Ground-state bootstrap of a chain of double wells

On the whole of ℝ³, with ħ = 1, H = ½(p_x² + p_y² + p_z²) + V and
  V = −(x² + y² + z²) + (x⁴ + y⁴ + z⁴) + [(x − y)² + (y − z)²].
Bound the ground energy E₀ on both sides.

Bounds, including derived ones, are rounded outwards (lower ones down, upper ones up). Widths and growth factors come from the printed numbers, and keep two significant digits.

Expanded, V = x⁴ + y⁴ + z⁴ − 2xy + y² − 2yz. The ground state is invariant under (x, y, z) → (−x, −y, −z) and (x, z) → (z, x). The partial derivatives of V are
  V_x = 4x³ − 2y
  V_y = 4y³ − 2x + 2y − 2z
  V_z = 4z³ − 2y
Stationarity, ⟨[H, O]⟩ = 0, gives
  O = xp_x: ⟨p_x²⟩ = 4⟨x⁴⟩ − 2⟨xy⟩
  O = yp_y: ⟨p_y²⟩ = 4⟨y⁴⟩ − 2⟨xy⟩ + 2⟨y²⟩ − 2⟨yz⟩
  O = xp_y − yp_x: −4⟨x³y⟩ + 4⟨xy³⟩ − 2⟨x²⟩ + 2⟨xy⟩ − 2⟨xz⟩ + 2⟨y²⟩ = 0
  O = yp_z − zp_y: −4⟨y³z⟩ + 4⟨yz³⟩ + 2⟨xz⟩ − 2⟨y²⟩ − 2⟨yz⟩ + 2⟨z²⟩ = 0
So E₀ = ⟨ε⟩, with ε = 3x⁴ + 3y⁴ + 3z⁴ − 4xy + 2y² − 4yz.

Every state has ⟨O†O⟩ ≥ 0, and the ground state also has ⟨O†[H, O]⟩ ≥ 0, as O cannot lower its energy. For O = ∂_x + W, with a polynomial W, these are ⟨P⟩ ≥ 0 and ⟨N⟩ ≥ 0, where
  P = xV_x + W² − W_x, N = ½V_xx − 2WV_x + 0.5|∇W|², and likewise in the other variables.

From below:
  O = ∂_x + 1.3x − 0.7y − 0.2z: P₁ = 4x⁴ + 1.69x² − 3.82xy − 0.52xz + 0.49y² + 0.28yz + 0.04z² − 1.3
  O = ∂_y − 0.7x + 1.8y − 0.7z: P₂ = 4y⁴ + 0.49x² − 4.52xy + 0.98xz + 5.24y² − 4.52yz + 0.49z² − 1.8
  O = ∂_z − 0.2x − 0.7y + 1.3z: P₃ = 4z⁴ + 0.04x² + 0.28xy − 0.52xz + 0.49y² − 3.82yz + 1.69z² − 1.3
  ε − 0.5P₁ − 0.5P₂ − 0.5P₃ = x⁴ + y⁴ + z⁴ − 1.11x² + 0.03xy + 0.03xz − 1.11y² + 0.03yz − 1.11z² + 2.2
This equals 1.23 + vᵀGv, where the positive pivots of G's Gaussian elimination show that it is a sum of squares:
  v = (z², yz, y², xz, xy, x², 1), G = [1, 0, −0.01, 0, −0.013, −0.01, −0.555; 0, 0.02, 0, 0.013, 0.013, −0.013, 0.015; −0.01, 0, 1, −0.013, 0, −0.01, −0.555; 0, 0.013, −0.013, 0.02, 0.013, 0, 0.015; −0.013, 0.013, 0, 0.013, 0.02, 0, 0.015; −0.01, −0.013, −0.01, 0, 0, 1, −0.555; −0.555, 0.015, −0.555, 0.015, 0.015, −0.555, 0.97], pivots ≈ 1.0, 0.020, 1.0, 0.011, 0.0096, 0.98, 0.023
Hence E₀ ≥ 1.23.

From above:
  O = ∂_x + 2.9x − 0.1y − 0.1z: N₄ = −23.2x⁴ + 0.8x³y + 0.8x³z + 6x² + 11.6xy − 0.4y² − 0.4yz + 4.215
  O = ∂_y − 0.1x + 3y − 0.1z: N₅ = 0.8xy³ − 24y⁴ + 0.8y³z − 0.4x² + 12.4xy − 0.8xz − 6y² + 12.4yz − 0.4z² + 5.51
  O = ∂_z − 0.1x − 0.1y + 2.9z: N₆ = 0.8xz³ + 0.8yz³ − 23.2z⁴ − 0.4xy − 0.4y² + 11.6yz + 6z² + 4.215
  −ε − 0.16N₄ − 0.16N₅ − 0.16N₆ = 0.712x⁴ − 0.128x³y − 0.128x³z − 0.128xy³ − 0.128xz³ + 0.84y⁴ − 0.128y³z − 0.128yz³ + 0.712z⁴ − 0.896x² + 0.224xy + 0.128xz − 0.912y² + 0.224yz − 0.896z² − 2.2304
This equals −3.2 + vᵀGv:
  v = (z², yz, y², xz, xy, x², 1), G = [0.712, −0.064, −0.04, −0.064, −0.022, −0.03, −0.448; −0.064, 0.08, −0.064, 0.022, −0.013, −0.022, 0.112; −0.04, −0.064, 0.84, 0.013, −0.064, −0.04, −0.456; −0.064, 0.022, 0.013, 0.06, 0.022, −0.064, 0.064; −0.022, −0.013, −0.064, 0.022, 0.08, −0.064, 0.112; −0.03, −0.022, −0.04, −0.064, −0.064, 0.712, −0.448; −0.448, 0.112, −0.456, 0.064, 0.112, −0.448, 0.9696], pivots ≈ 0.71, 0.074, 0.78, 0.050, 0.055, 0.59, 0.047
Hence E₀ ≤ 3.2.

Give weight 1 to x, y and z and weight 2 to each momentum. Both conditions, for all O up to a total weight, and stationarity, for products of two such O, form a semidefinite program in the moments. Its least and greatest ⟨H⟩ bound E₀, and its duals are checked exactly. The width between the bounds is relative to the zero-point energy, E₀ − min V ≈ 2.85.

constraints | free moments | lower | upper | width | seconds
⟨V⟩ with position moments only | 13 | −0.7501 | none | — | 0.04
weight 2, without ⟨O†[H, O]⟩ ≥ 0 | 12 | 1.30 | none | — | 0.04
weight 2 (13 operators) | 12 | 1.30 | 3.01 | 0.60 | 0.04
weight 3 (32 operators) | 32 | 2.0913 | 2.22 | 0.045 | 0.1
weight 4 (71 operators) | 65 | 2.100854 | 2.1032 | 8.2×10⁻⁴ | 0.7
weight 5 (140 operators) | 129 | 2.10092752 | 2.1009347 | 2.5×10⁻⁶ | 6
weight 6 (259 operators) | 225 | 2.10092780 | 2.10092785 | 1.8×10⁻⁸ | 74

Trial states give E₀ ≤ 2.27 (Hartree product) and E₀ ≤ 2.10092781 (24 oscillator states a variable). The bootstrap's upper bound passes the first at weight 3.

With constraints left out at weight 4, each bound's distance from the opposite end of the best interval, [2.10092780, 2.10092781], grows by the factor in brackets:

restriction | lower | upper
momenta appear in no product | 2.082 (×260) | 2.81 (×310)
no product of two momenta | 2.10037 (×7.6) | 2.1041 (×1.4)
no O above weight 2 mixes variables | 2.0994 (×21) | 2.116 (×6.6)
⟨O†O⟩ only to weight 3 | 2.0945 (×87) | 2.146 (×20)
no O of weight 4 acts on y | 2.0984 (×34) | 2.134 (×15)

The same constraints bound other means. The further columns are uncertified.

mean of | certified at weight 4 | a loose optimum at weight 2, without ⟨O†[H, O]⟩ ≥ 0 | Hartree product state
x² | [0.3199, 0.3215] | 0.5658 | 0.29
y² | [0.2848, 0.2863] | 0.52 | 0.23
xy | [0.0930, 0.0947] | 0.31 | 0 within 10⁻⁴
xz | [0.0443, 0.0461] | 0.23 | 0 within 10⁻⁴
x⁴ | [0.2699, 0.2712] | 0.3201 | 0.22
p_x² | [0.8937, 0.8954] | 0.66 | 0.89

The loose optimum has ⟨x⁴⟩/⟨x²⟩² = 1.00, as if |x| took a single value, while the true ratio is in [2.611, 2.651]. The covariance of x and y is in [0.0930, 0.0947], so they are correlated. O = x + 0.99y + z − 0.08x³ − 0.07x²y − 0.02x²z − 0.02xz² − 0.07yz² − 0.08z³ has zero mean, ⟨O[H, O]⟩ ≤ 1.2769 and ⟨O²⟩ ≥ 1.1911, so E₁ − E₀ ≤ 1.073 (diagonalization gives 1.057).